Two charged anyons with statistics parameter 1/2 in a trap, between two solvable couplings

Two anyons in a plane gain the phase exp(iπα), α = 1/2, on exchange, and their wavefunction vanishes at contact. They have H = ½(p₁² + p₂² + r₁² + r₂²) + V in oscillator units, with V = 4.5/r at distance r. E is the lowest level with relative angular momentum α and an unexcited centre of mass.

Bounds are rounded outwards (lower ones down, upper ones up), and λ's fraction of the way between the solvable couplings is rounded down. Relative errors come from the printed numbers.

Write the state as f(r) times the free r^(1/2) exp(−r²/4). On f, H = 5/2 + K + V, and means ⟨…⟩ have the weight r² exp(−r²/2). Here Krᵏ = k rᵏ − k(k + 1) rᵏ⁻². With V = λ/r and ε = E − 5/2, f = Σcₖrᵏ needs k(k + 1)cₖ = λcₖ₋₁ + (k − 2 − ε)cₖ₋₂, with c₀ = 1.

To end at degree 2 the series needs ε = 2, and then c₁ = (1/2)λ, c₂ = −1/3 + (1/12)λ² and c₃ = −(5/72)λ + (1/144)λ³. The largest zero of c₃, λ² = 10, λ ≈ 3.16228, gives the nodeless ground state f ≈ 1 + 1.581r + 0.5000r².

To end at degree 3 the series needs ε = 3, and then c₁ = (1/2)λ, c₂ = −1/2 + (1/12)λ², c₃ = −(1/8)λ + (1/144)λ³ and c₄ = 1/40 − (1/96)λ² + (1/2880)λ⁴. The largest zero of c₄, λ² = 15 + √153, λ ≈ 5.23157, gives likewise f ≈ 1 + 2.616r + 1.781r² + 0.3404r³.

ε(λ) is concave, being a minimum of linear functions, and λ = 4.5 lies at least 0.64646 of the way from 3.16228 to 5.23157, so ε ≥ 2 + 0.64646 ≥ 2.646. The two exact states, used as trial states, give the tangents 2 + 1.33772 × 0.52271 ≤ 2.6993 and 3 − 0.73157 × 0.45039 ≤ 2.6706, whose slopes are their means of 1/r. The chord can be rescaled. Give the first problem 0.37 of the relative kinetic energy and 0.276 of the trap, and the second the rest. They use 3.16228(0.37³ × 0.276)^¼ + 5.23157(0.63³ × 0.724)^¼ ≈ 4.4999 of λ, so ε ≥ (7/2)√(0.37 × 0.276) + (9/2)√(0.63 × 0.724) − 3/2 ≥ 2.6576.

At λ = 4.5 itself, take ε = 2.606, the best from a scan, and stop at degree 3, working with exact coefficients and rounding only for display:
f ≈ 1 + 2.25r + 1.2532r² + 0.16881r³
(K + V − 2.606)f ≈ 0.0002373r² + 0.06651r³.
Both are positive, so Barta gives ε ≥ 2.606.
With 3.282 and degree 2:
f ≈ 1 + 2.25r + 1.1405r²
(K + V − 3.282)f ≈ −0.002250r − 1.462r².
Their signs differ everywhere, so the mean energy is lower and ε ≤ 3.282.

⟨Krᵏ⟩ = 0 and ⟨r⟩ = μ = 2√(2/π) ≈ 1.595769 give ⟨r²⟩ = 3, ⟨r³⟩ = 4μ, ⟨r⁴⟩ = 15, ⟨r⁵⟩ = 24μ and ⟨r⁶⟩ = 105. So Barta's unrounded f has ⟨f²⟩ ≈ 123.19, mean 2.606 + 0.057235 and variance 0.000505. The series ends at degree 4 with one change of sign at λ ≈ 3.514, where the second level is therefore at least 4, and it rises with λ, so Temple subtracts 0.000505/(4 − 2.663235).

Against the estimate ε ≈ 2.66295982 from 14 powers:
method | ε | relative error
chord | ≥ 2.646 | 0.64%
rescaled chord | ≥ 2.6576 | 0.20%
series of degree 3 | ≥ 2.606 | 2.1%
Temple | ≥ 2.66285 | 0.0041%
better tangent | ≤ 2.6706 | 0.29%
series of degree 2 | ≤ 3.282 | 23%
mean of Barta's f | ≤ 2.66324 | 0.011%
Hence 5.16285 ≤ E ≤ 5.16324.